Contact forces on a line: energy bounds for AABBC with masses 1 : 6 : 6

Particles on a continuous line, at zero total momentum, have H = Σpᵢ²/2mᵢ − Σgᵢⱼ δ(xᵢ − xⱼ), with ħ = 1, masses m_A = 1, m_B = 6 and m_C = 6, and couplings g_AA = 0, g_AB = 1, g_AC = 3, g_BB = 3 and g_BC = 0. Like particles are bosons. Bound the bottom E of the spectrum of AABBC, and test its stability.

Bounds given as decimals are rounded outwards (lower ones down, upper ones up), and decimal values of ε down. Percentages come from the printed numbers.

Pairs. If the kinetic energy is shared out as Σaᵢⱼpᵢⱼ², with pᵢⱼ conjugate to xᵢ − xⱼ, each attractive pair contributes at least −g²/4a. With μ the reduced mass, the naive a = 1/(8μ) drops the pairs' overall motion, and Hall and Post's a = (mᵢ + mⱼ)/(2μΣm) does not. Their optimized version also mixes spectators' momenta into each pᵢⱼ (particles are numbered alphabetically). Percentages are gaps to the best upper bound, relative to its size.
The attractive pairs AB, AC and BB get a = (7/48, 7/48, 1/24) and E ≥ 4 × (−12/7) + 2 × (−108/7) − 54 = −642/7 (227%), or a = (49/240, 49/240, 1/10) and E ≥ 4 × (−60/49) + 2 × (−540/49) − 45/2 = −4845/98 (76%). With p₁₃ = (p₁ − p₃)/2 − (17/63)p₂ − (55/126)p₄ − (10/63)p₅, p₁₅ = (p₁ − p₅)/2 − (20/57)p₂ − (13/57)(p₃ + p₄) and p₃₄ = (p₃ − p₄)/2, the shares can be a = (0.15563, 0.43382, 0.16414), rounded down, and E ≥ −30.51 (8.6%).

Orderings. Cut space into the orderings of the particles, and split each contact's g into shares y and y′ for the two orderings that meet there. In one ordering, give the particles numbers u that step up by y from left to right. Completing the squares |∂ᵢΨ + 2mᵢuᵢΨ|², with Σmu shifted to 0, absorbs those shares and leaves the energy ε = −2[Σmu² − (Σmu)²/Σm], so E ≥ min ε. One choice is y = g/2. Another is Barta's, 2mᵢuᵢ = −∂ᵢ ln ψ for ψ = exp(−Σκᵢⱼ|xᵢ − xⱼ|) with κ = μg, and then ε is ψ's local energy. Mirror images are counted together.
Here κ = 0 (AA), 6/7 (AB), 18/7 (AC), 9 (BB) and 0 (BC).
ordering | ε for y = g/2 | 2mu from ψ | its ε
AABBC | −261/10 | −30/7, −30/7, −51/7, 75/7, 36/7 | −3387/98
AABCB | −9/10 | −30/7, −30/7, −51/7, 36/7, 75/7 | −3387/98
AACBB | −162/5 | −30/7, −30/7, 36/7, −51/7, 75/7 | −3387/98
ABABC | −53/5 | −30/7, −9, −18/7, 75/7, 36/7 | −3039/98
ABACB | −197/5 | −30/7, −9, −18/7, 36/7, 75/7 | −3039/98
ABBAC | −3331/40 | −30/7, −9, 9, −6/7, 36/7 | −2475/98
ABBCA | −1219/40 | −30/7, −9, 9, 0, 30/7 | −3123/98
ABCAB | −361/10 | −30/7, −9, 0, 18/7, 75/7 | −2823/98
ABCBA | −1 | −30/7, −9, 0, 9, 30/7 | −3123/98
ACABB | −951/10 | −30/7, 0, 6/7, −51/7, 75/7 | −2307/98
ACBAB | −29/2 | −30/7, 0, −9, 18/7, 75/7 | −2823/98
BAABC | −81/10 | −75/7, −18/7, −18/7, 75/7, 36/7 | −2739/98
BAACB | −69/2 | −75/7, −18/7, −18/7, 36/7, 75/7 | −2739/98
BABAC | −287/5 | −75/7, −18/7, 9, −6/7, 36/7 | −2175/98
BACAB | −105 | −75/7, −18/7, 0, 18/7, 75/7 | −2523/98
BBAAC | −372/5 | −75/7, 51/7, −6/7, −6/7, 36/7 | −237/14
Halving is limited by BACAB, where u = (0, 1/2, 2, 7/2, 4) and E ≥ −2[265/2 − 40²/20] = −105 (274%). Barta's choice is limited by AABBC, and gives E ≥ −3387/98 (23%).

Best shares. Maximizing min ε, with y + y′ ≥ g at each contact, is a convex problem, whose solution is rounded here. The last column compares its multipliers with the orderings' probabilities in the best one-term trial state, each rounded so that they add up to 1.
ordering | y | ε | probability
AABBC | 0, 1.18, 1.5, −0.5 | −28.60 | 0.093 / 0.073
AABCB | 0, 1.44, 0.86, 0.5 | −28.47 | 0.041 / 0.044
AACBB | 0, 2.11, −0.86, 1.5 | −28.53 | 0.143 / 0.120
ABABC | 1.02, −0.18, 1.89, −0.45 | −28.67 | 0.049 / 0.041
ABACB | 1.25, −0.44, 1.61, 0.45 | −28.79 | 0.025 / 0.025
ABBAC | 1.01, 1.5, −0.89, 1.06 | −28.59 | 0.094 / 0.100
ABBCA | 1.12, 1.5, −0.69, 1.94 | −28.52 | 0.211 / 0.182
ABCAB | 1.35, 0.63, 1.39, −0.38 | −28.43 | 0.028 / 0.028
ABCBA | 1.38, 0.69, 0.69, 1.38 | −28.57 | 0.037 / 0.043
ACABB | 1.74, 0.89, −0.85, 1.5 | −28.68 | 0.111 / 0.144
ACBAB | 1.85, −0.63, 1.85, −0.12 | −28.63 | 0.068 / 0.061
BAABC | −0.02, 0, 1.9, −0.37 | −28.57 | 0.015 / 0.014
BAACB | −0.25, 0, 1.7, 0.37 | −28.68 | 0.009 / 0.008
BABAC | −0.01, 1.66, −0.9, 1.15 | −28.54 | 0.028 / 0.033
BACAB | −0.35, 1.3, 1.3, −0.35 | −28.42 | 0.005 / 0.005
BBAAC | 1.5, −0.66, 0, 1.26 | −28.55 | 0.043 / 0.079
So E ≥ −28.79, and with six decimals in y, E ≥ −28.57 (1.7%, 0.1 s).

Upper bounds. The state exp(−Σ c × gap between neighbours) is continuous if each rate c depends only on the two groups that the gap separates, and an ordering then has weight Π1/c, as does its mirror image.
Barta's ψ has c = 30/7 (A|ABBC), 75/7 (B|AABC), 36/7 (C|AABB), 60/7 (AA|BBC), 93/7 (AB|ABC), 30/7 (AC|ABB), 24/7 (BB|AAC) and 111/7 (BC|AAB), and the weighted mean of its ε gives E ≤ −26.51. Rates (4, 12, 7.3, 7.9, 14, 6.6, 5.9, 16) give −27.85, and a sum of six such terms gives −28.09 (9.7 s).

Result. The same method bounds the fragments, whose energies are the break-up thresholds. For the whole cluster, −28.57 ≤ E ≤ −28.09. The thresholds obey E(AAC) + E(BB) ≥ −21.26, E(ABBC) ≥ −20.67, E(ABB) + E(AC) ≥ −19.04 and E(AABB) ≥ −16.88, and the rest are no lower than the last, so AABBC is stable by at least 6.8.